A one-dimensional cluster A₂B₂ with contact forces

The real line holds two bosons A of mass 1 and two bosons B of mass 1. H = Σpᵢ²/2mᵢ + Σgᵢⱼδ(xᵢ − xⱼ) over six pairs (ħ = 1), where g(AA) = −2, g(AB) = −1 and g(BB) = −1. Is A₂B₂ stable, and where is the bottom E of its spectrum?

Decimal bounds, including those on the margin of stability, are rounded outwards (lower ones down, upper ones up). Percentages come from the printed bounds.

A pair of reduced mass μ has the cusp exp(−κ|x|), with κ = −μg: κ(AA) = 2 × 1/2 = 1, κ(AB) = 1 × 1/2 = 1/2 and κ(BB) = 1 × 1/2 = 1/2. So A₂ is bound at −½ × 1 × 2 = −1, AB is bound at −½ × 1/2 × 1 = −1/4 and B₂ is bound at −½ × 1/2 × 1 = −1/4.

Hall–Post: the internal kinetic energy is the sum of the pairs' relative ones with weights (mᵢ + mⱼ)/4, and each weight divides that pair's energy. That gives E ≥ −1/(1/2) − 4 × (1/4)/(1/2) − (1/4)/(1/2) = −9/2 = −4.5000.

Barta: E is at least the least Hψ/ψ of any positive ψ. The product ψ of the six cusps cancels every δ, and decays in each gap at the rate a = Σκ of the pairs spanning it. With vᵢ = −∂ᵢ ln ψ/mᵢ, the four orderings up to reflection have
ordering | a | v | Hψ/ψ = −Σ½mv² | probability
AABB | 2, 2, 3/2 | −2, 0, 1/2, 3/2 | −2 − 1/8 − 9/8 = −13/4 | 30/79
ABAB | 2, 5/2, 3/2 | −2, −1/2, 1, 3/2 | −2 − 1/8 − 1/2 − 9/8 = −15/4 | 24/79
ABBA | 2, 5/2, 2 | −2, −1/2, 1/2, 2 | −2 − 1/8 − 1/8 − 2 = −17/4 | 9/79
BAAB | 3/2, 5/2, 3/2 | −3/2, −1, 1, 3/2 | −9/8 − 1/2 − 1/2 − 9/8 = −13/4 | 16/79
The least value, in ABBA, proves E ≥ −17/4 = −4.2500. The probabilities go as 1/Πa, halved for ABBA and BAAB with no separate mirror image, and averaging gives E ≤ −1111/316 ≤ −3.5158.

The v need not be a gradient. Squaring ∂ᵢ + mᵢvᵢ proves E ≥ −max Σ½mv² whenever the separation speeds of two neighbours, before and after their exchange, add up to at least −2g: 4 for AA, 2 for AB and 2 for BB. The optimum rounds to this, with v reversed and negated in mirror images.
ordering | v | Σ½mv²
AABB | −2.07, −0.07, 0.57, 1.57 | 3.5398
ABAB | −1.91, −0.5, 0.86, 1.55 | 3.5201
ABBA | −1.81, −0.5, 0.5, 1.81 | 3.5261
BAAB | −1.59, −1, 1, 1.59 | 3.5281
In AABB, for instance, AA has 2 × 2 = 4, AB has 0.64 + 1.36 = 2 with ABAB and BB has 2 × 1 = 2. Hence E ≥ −3.5398.

For an upper bound, let the rate in a gap depend freely on the two groups that it separates: a = 2 for A–AB₂, 1.6 for B–A₂B, 2.1 for A₂–B₂ and 2.5 for AB–AB.
ordering | probability | v | Σ½mv² | contacts Σga
AABB | 0.3702 | −2, −0.1, 0.5, 1.6 | 3.410 | −4 − 2.1 − 1.6 = −7.7
ABAB | 0.3110 | −2, −0.5, 0.9, 1.6 | 3.810 | −2 − 2.5 − 1.6 = −6.1
ABBA | 0.1244 | −2, −0.5, 0.5, 2 | 4.250 | −2 − 2.5 − 2 = −6.5
BAAB | 0.1944 | −1.6, −0.9, 0.9, 1.6 | 3.370 | −1.6 − 5 − 1.6 = −8.2
The unrounded entries give E ≤ −3.5191, and sums of 3, 8 and 24 such functions, with identical particles told apart and then symmetrized, give −3.5226, −3.5246 and −3.5249 (0.64 s).

Against E ≤ −3.5249, relative gaps are 28% for Hall–Post, 21% for Barta and 0.13% for the unrounded v, whose bound is −3.5295 (10 ms). Uncertified, the optimum's multipliers (and the trial state) give probability 0.358 (0.364) to AABB, 0.316 (0.312) to ABAB and 0.190 (0.196) to BAAB, the trial state's three likeliest orderings, while ⟨δ⟩ is 1.23 (1.23) for AA, 0.93 (0.93) for AB and 0.87 (0.88) for BB.

The same bound on the fragments gives thresholds of at least −1.8832 for B + A₂B, −5/4 for A₂ + B₂, −1 for A + AB₂ and −1/2 for AB + AB. So A₂B₂ is stable, by at least 1.6417, or about 47% of |E|.